Building the Kantorovich potential of three dipoles on 10 sites of a kagome lattice

A finite lattice model has three dipoles, at most one per site. Along two unit vectors at 60°, the sites are A (3,0), B (1,1), C (2,1), D (3,1), E (4,1), F (1,2), G (3,2), H (0,3), J (1,3), K (2,3):

     A
  B C D E
   F   G
  H J K

The dipolar pair energy 200/r³ is rounded to w = 200, 38, 25, 11, 7, 5 at squared distances r² = 1, 3, 4, 7, 9, 12. The mean occupations are ρ = A 0.25, B 0.25, C 0.4, D 0.4, E 0.2, F 0.4, G 0.3, H 0.2, J 0.3, K 0.3. A plan is a mixture of configurations (lists of occupied sites) with these means, and V is the least mean repulsion of any plan. No quantum state with these occupations has less.

The pair energies are
   B   C   D   E   F   G   H   J   K
A 38 200 200  38  25  25   7  11  11
B    200  25   7 200  11  38  25  11
C        200  25 200  38  25  38  25
D            200  38 200  11  25  38
E                 11 200   5  11  25
F                     25 200 200  38
G                         11  38 200
H                            200  25
J                                200

Given any potential u on the sites, call a configuration's repulsion minus its sum of u its net energy. If c is the lowest of the 120 net energies, averaging gives V ≥ c + Σ u_i ρ_i. Start from the Hartree potential Σ_{j≠i} w_ij ρ_j, rounded: u = A 203, B 203, C 300, D 273, E 177, F 273, G 228, H 177, J 228, K 176. The lowest is CGJ, with c = 114 − 300 − 228 − 228 = −642, so V ≥ −642 + 700.3 = 58.3.

If every lowest configuration has at most k dipoles in a set S, but ρ(S) > k, raising u on S by δ gains δ(ρ(S) − k), until a fuller configuration ties. Each step scans many sets for an S with a large gain. It lists the configurations that are lowest, then one that ties with them soonest and its present net energy.
1. S = DEFHK has ρ = 1.5 but gets none from CGJ. CEJ has 1 there, at 74 − 300 − 177 − 228 = −631, so δ = 11. Now u = (203, 203, 300, 284, 188, 284, 228, 188, 228, 187), c = −642, V ≥ 74.8.
2. S = ABCK has ρ = 1.2 but gets 1 from CEJ, CGH, CGJ. AFK has 2 there, at 74 − 203 − 284 − 187 = −600, so δ = 42. Now u = (245, 245, 342, 284, 188, 284, 228, 188, 228, 229), c = −684, V ≥ 83.2.
3. S = ACD has ρ = 1.05 but gets 1 from AFK, BDK, CEJ, CEK, CGH, CGJ, CHK. CDK has 2 there, at 263 − 342 − 284 − 229 = −592, so δ = 92. Now u = (337, 245, 434, 376, 188, 284, 228, 188, 228, 229), c = −776, V ≥ 87.8.
4. S = BCF has ρ = 1.05 but gets 1 from AFK, BDK, CDK, CEJ, CEK, CGH, CGJ, CHK. CFK has 2 there, at 263 − 434 − 284 − 229 = −684, so δ = 92. Now u = (337, 337, 526, 376, 188, 376, 228, 188, 228, 229), c = −868, V ≥ 92.4.
5. S = ABCDEFH has ρ = 2.1 but gets at most 2 from AFK, BDK, CDK, CEJ, CEK, CFK, CGH, CGJ, CHK. CDH has 3 there, at 236 − 526 − 376 − 188 = −854, so δ = 14. Now u = (351, 351, 540, 390, 202, 390, 228, 202, 228, 229), c = −896, V ≥ 93.8.
6. S = ABDEFGHJ has ρ = 2.3 but gets at most 2 from AFK, BDK, CDH, CDK, CEF, CEJ, CEK, CFK, CGH, CHK. AFG has 3 there, at 75 − 351 − 390 − 228 = −894, so δ = 2. Now u = (353, 353, 540, 392, 204, 392, 230, 204, 230, 229), c = −900, V ≥ 94.4.
7. S = CDFGJK has ρ = 2.1 but gets 2 from AFG, AFK, BDJ, BDK, CDH, CEF, CEJ, CGH. CDJ has 3 there, at 263 − 540 − 392 − 230 = −899, so δ = 1. Now u = (353, 353, 541, 393, 204, 393, 231, 204, 231, 230), c = −902, V ≥ 94.5.

The lowest configurations can now be mixed into ρ, and such a plan attains the bound:
probability | configuration | repulsion | sum of u
0.15 | AFG | 25 + 25 + 25 = 75 | 977
0.15 | BDJ | 25 + 25 + 25 = 75 | 977
0.15 | CEJ | 25 + 38 + 11 = 74 | 976
0.15 | CGH | 38 + 25 + 11 = 74 | 976
0.1 | AFK | 25 + 11 + 38 = 74 | 976
0.1 | BDK | 25 + 11 + 38 = 74 | 976
0.1 | DFK | 38 + 38 + 38 = 114 | 1016
0.05 | CDH | 200 + 25 + 11 = 236 | 1138
0.05 | CEF | 25 + 200 + 11 = 236 | 1138
Hence V = 0.15·75 + 0.15·75 + 0.15·74 + 0.15·74 + 0.1·74 + 0.1·74 + 0.1·114 + 0.05·236 + 0.05·236 = 94.5, which is 255.45 below the mean field, Σ_{i<j} w_ij ρ_i ρ_j ≈ 349.95. Relative to that 255.45, the gap was 14% initially, 4.4% after step 2, 0.82% after step 4 and 0.039% after step 6.